Barta's rule for the spin-1/2 XXZ model on a trigonal bipyramid

The bonds ⟨ij⟩ are 1–2, 1–3, 1–4, 1–5, 2–3, 2–4, 2–5, 3–4, 3–5. H = Σ J [SᵢˣSⱼˣ + SᵢʸSⱼʸ + Δ SᵢᶻSⱼᶻ], in the sector whose total Sᶻ is N below its maximum. Does Barta's rule, that E₀ ≥ min Hψ/ψ for positive ψ, apply to the lowest level E₀ of the sector named? Enclose that level.
  (a) N = 2; J = 4; Δ = 0; even under the site swap (1 2)(4 5) and even under the site swap (1 2)
  (b) N = 2; J = 4; Δ = 3; even under the site swap (1 2)(4 5) and even under the site swap (1 2)

Bounds are rounded outwards (lower ones down, upper ones up). Percentages come from the rounded numbers as printed.

(a) The amplitudes (with their weights) are ψ₁ on ↓↓↑↑↑ (1), ψ₂ on ↓↑↓↑↑ (2), ψ₃ on ↓↑↑↓↑ (4), ψ₄ on ↑↑↓↓↑ (2), ψ₅ on ↑↑↑↓↓ (1). The weight w counts the configurations that share an amplitude, up to a sign. H is symmetric for the squared norm Σ wψ², and ⟨H⟩ = Σ wψ(Hψ)/Σ wψ². Now
  (Hψ)₁ = 4ψ₂ + 8ψ₃
  (Hψ)₂ = 2ψ₁ + 2ψ₂ + 4ψ₃ + 4ψ₄
  (Hψ)₃ = 2ψ₁ + 2ψ₂ + 2ψ₃ + 2ψ₄ + 2ψ₅
  (Hψ)₄ = 4ψ₂ + 4ψ₃ + 2ψ₅
  (Hψ)₅ = 8ψ₃ + 4ψ₄
The rule needs every off-diagonal element of H to be negative or zero. Around ψ₂ → ψ₁ → ψ₃ → ψ₂ the elements are 2, 8, 2. An odd number are positive, and changing the signs of amplitudes keeps the elements' product. So they cannot all be made negative, and the rule does not apply.

For an upper bound, ψ = (6, −3, −2, 4, 0) has Hψ = (−28, 14, 10, −20, 0) and ⟨H⟩ = (−168 − 84 − 80 − 160)/(36 + 18 + 16 + 32) = −82/17 ≤ −4.8235. Yet (1, 1, 1, 1, 1) goes to (12, 12, 10, 10, 12), from which the rule would give the false E₀ ≥ 10.

Making every off-diagonal element negative can only lower E₀, as replacing ψ by |ψ| shows, and then the rule holds. That matrix maps (9, 7, 6, 8, 9) to (−76, −60, −54, −70, −80), so E₀ ≥ −9. Completing squares keeps the signs:
  ⟨ψ|H + 5|ψ⟩ = (1/5)(5ψ₁ + 4ψ₂ + 8ψ₃)² + (1/5)(8ψ₃ + 4ψ₄ + 5ψ₅)² + (4/15)(2ψ₂ + 3ψ₃ + 2ψ₄)² + (2/645)(52ψ₂ + 43ψ₄)² + (58/43)ψ₂² ≥ 0,
so E₀ ≥ −5.

Hence −5 ≤ E₀ ≤ −4.8235, a gap of 3.7% of the trial energy's depth below the best unsymmetrized configuration (at 0). Numerically (uncertified) E₀ ≈ −4.8284, so the lower bound has 97% of the slack.

(b) Now
  (Hψ)₁ = −9ψ₁ + 4ψ₂ + 8ψ₃
  (Hψ)₂ = 2ψ₁ − 7ψ₂ + 4ψ₃ + 4ψ₄
  (Hψ)₃ = 2ψ₁ + 2ψ₂ − ψ₃ + 2ψ₄ + 2ψ₅
  (Hψ)₄ = 4ψ₂ + 4ψ₃ − 3ψ₄ + 2ψ₅
  (Hψ)₅ = 8ψ₃ + 4ψ₄ − 9ψ₅
Around ψ₂ → ψ₁ → ψ₃ → ψ₂ the elements are 2, 8, 2, so again the rule does not apply.

For an upper bound, ψ = (8, −4, −1, 2, 0) has Hψ = (−96, 48, 13, −26, 0) and ⟨H⟩ = (−768 − 384 − 52 − 104)/(64 + 32 + 4 + 8) = −109/9 ≤ −12.1111. Yet (2, 2, 3, 3, 2) goes to (14, 14, 15, 15, 18), from which the rule would give the false E₀ ≥ 5.

With its off-diagonal elements made negative, H maps (12, 8, 5, 6, 10) to (−180, −124, −77, −90, −154), so E₀ ≥ −31/2 = −15.5. Better,
  ⟨ψ|H + 61/5|ψ⟩ = (1/5)(4ψ₁ + 5ψ₂ + 10ψ₃)² + (1/5)(10ψ₃ + 5ψ₄ + 4ψ₅)² + (1/30)(−5ψ₂ + 12ψ₃ − 5ψ₄)² + (1/4110)(137ψ₂ + 215ψ₄)² + (904/685)ψ₄² ≥ 0,
so E₀ ≥ −61/5.

Hence −12.2 ≤ E₀ ≤ −12.1111, a gap of 2.9% of the trial energy's depth below the best unsymmetrized configuration (at −9). Numerically E₀ ≈ −12.1231, so the lower bound has 87% of the slack.